Bounds on the magnetization curve of the mixed-spin (1, 1/2) Heisenberg antiferromagnet on the two-sublattice square-octagon lattice, J = (1, 1)

Spins 1 (A sites) and 1/2 (B sites) sit on the infinite square-octagon lattice (4.8²). Its 2D cell has eight sites (A1 to A4, B1 to B4), and B3(0,−1) is B3 shifted by (0,−1) cells. Each cell's twelve bonds form two symmetry classes:
class 1, J₁ = 1: A1–B3, A1–B4, A2–B1, A2–B2, A3–B1, A3–B2, A4–B3, A4–B4 (making squares)
class 2, J₂ = 1: A1–B1, A2–B3(0,−1), A3–B4(−1,0), A4–B2(1,1) (making dimers)
H = Σ J Sᵢ·Sⱼ − h Σ Sᶻᵢ counts each bond once, with ħ = 1. Bound the ground-state energy per site e at every h ≥ 0, and the field h* at which all spins become polarized.

Decimal bounds and ranges are rounded outwards (lower ends down, upper ends up). Gaps come from the rounded bounds.

Let c₁, c₂ be the mean of ⟨S·S⟩ over each class, and m that of ⟨Sᶻ⟩, which by site letter is m = (1/2)m(A) + (1/2)m(B). Then e = c₁ + (1/2)c₂ − hm. A piece with total spin T has Tᶻ ≤ T, so any rising line under its levels, plotted against T, is an operator inequality in Tᶻ. Averaged over the piece's symmetry copies, it holds for these means in any state. S₁, S₂, … are a piece's spins as listed, and a sum of spins shares its letter with its quantum number.

The bond B3–A1 has levels −1, 1/2 at T = 1/2, 3/2, so c₁ ≥ max[−1, (3/2)m(A) + (3/2)m(B) − 7/4].
The bond B1–A1 likewise gives c₂ ≥ max[−1, (3/2)m(A) + (3/2)m(B) − 7/4].
(a) On the three-arm star {B1, A1, A2, A3}, K = S₂+S₃+S₄ and T = S₁+K give S₁·K = (1/2)T(T+1) − (1/2)K(K+1) − 3/8. Its lowest level for each T is −1, −3/2, −2, 3/2 at T = 1/2, 3/2, 5/2, 7/2, and Tᶻ averages to 3m(A) + m(B). So
  2c₁ + c₂ ≥ max[−2, (21/2)m(A) + (7/2)m(B) − 43/4].
(b) On the square {B3, B4, A1, A4} (opposite corners first), K = S₁+S₂, L = S₃+S₄ and T = K+L give K·L = (1/2)T(T+1) − (1/2)L(L+1) − (1/2)K(K+1). Its lowest level for each T is −2, −3, −1, 2 at T = 0, 1, 2, 3, and Tᶻ averages to 2m(A) + 2m(B). So
  4c₁ ≥ max[−3, 4m(A) + 4m(B) − 5, 6m(A) + 6m(B) − 7].

Minimizing e under these, with c₁ ≤ 1/2, c₂ ≤ 1/2, |m(A)| ≤ 1 and |m(B)| ≤ 1/2, gives a broken line:
h | optimal c₁, c₂ | optimal m(A), m(B) | e ≥
0 to 7/2 | −17/28, −11/14 | 1/7, 1/2 | −1 − (9/28)h
7/2 to 9/2 | −1/4, −1/4 | 1/2, 1/2 | −3/8 − (1/2)h
above 9/2 | 1/2, 1/2 | 1, 1/2 | 3/4 − (3/4)h
As e is concave in h, and its slope is at least −3/4, only the corners need proof, each by a positive combination of the inequalities:
  h = 0: e = (1/2)(2c₁ + c₂) ≥ −1
  h = 7/2: e = (1/4)(2c₂ − 3m(A) − 3m(B)) + (c₁ − m(A) − m(B)) ≥ −7/8 − 5/4 = −17/8
  h = 9/2: e = (1/2)(2c₁ − 3m(A) − 3m(B)) + (1/4)(2c₂ − 3m(A) − 3m(B)) ≥ −7/4 − 7/8 = −21/8

Trial states give upper bounds. In the cone state the spins have azimuth 0° at A1, 0° at A2, 0° at A3, 0° at A4, 180° at B1, 180° at B2, 180° at B3, 180° at B4 in every cell, and one polar angle θ. So e ≤ −(3/4) sin²θ + (3/4) cos²θ − (3/4)h cos θ, which is least at cos θ = (1/4)h, up to 1.
State 1 has A1, A2, A3 and A4 down and the rest up: c₁ = −1/2, c₂ = −1/2 and m = −1/4, so e ≤ −3/4 + (1/4)h.
State 2 has B1, B2, B3 and B4 down and the rest up: c₁ = −1/2, c₂ = −1/2 and m = 1/4, so e ≤ −3/4 − (1/4)h.
State 3 has all spins up: c₁ = 1/2, c₂ = 1/2 and m = 3/4, so e ≤ 3/4 − (3/4)h.

The pieces are added one at a time below. Gaps are relative to 0.750, the size of the trial energy at h = 0. The last column is what the inequalities allow once e is at most the trial energy, before that is rounded.
h | e ≥ from bonds | with (a) | with (b) | e ≤ | gap | m over its saturated value
0 | −1.500 | −1.000 | −1.000 | −0.750 (state 1) | 33% | ≤ 0.53
1 | −1.750 | −1.362 | −1.322 | −1.000 (state 2) | 43% | ≤ 0.60
2 | −2.000 | −1.723 | −1.643 | −1.250 (state 2) | 52% | 0.16 to 0.74
3 | −2.250 | −2.084 | −1.965 | −1.593 (cone) | 50% | 0.26 to 0.92
4 | −2.500 | −2.445 | −2.375 | −2.250 (state 3) | 17% | 0.41 to 1.00

Above h = 9/2 the lower bound equals the polarized state's energy, so h* ≤ 9/2 = 4.5. The cone is lower than that state up to h = 4. Small tilts εu, with u = −1, −1, −1, −1, 2, 2, 2, 2 on A1, A2, A3, A4, B1, B2, B3, B4, do better. As Σ(uᵢ − uⱼ)² is 72 and 36 by class, they change a cell's energy by ε²/2 times hΣSᵢuᵢ² − ΣJSᵢSⱼ(uᵢ − uⱼ)² = 12h − 54, which is negative for h < 9/2. So h* = 9/2 exactly.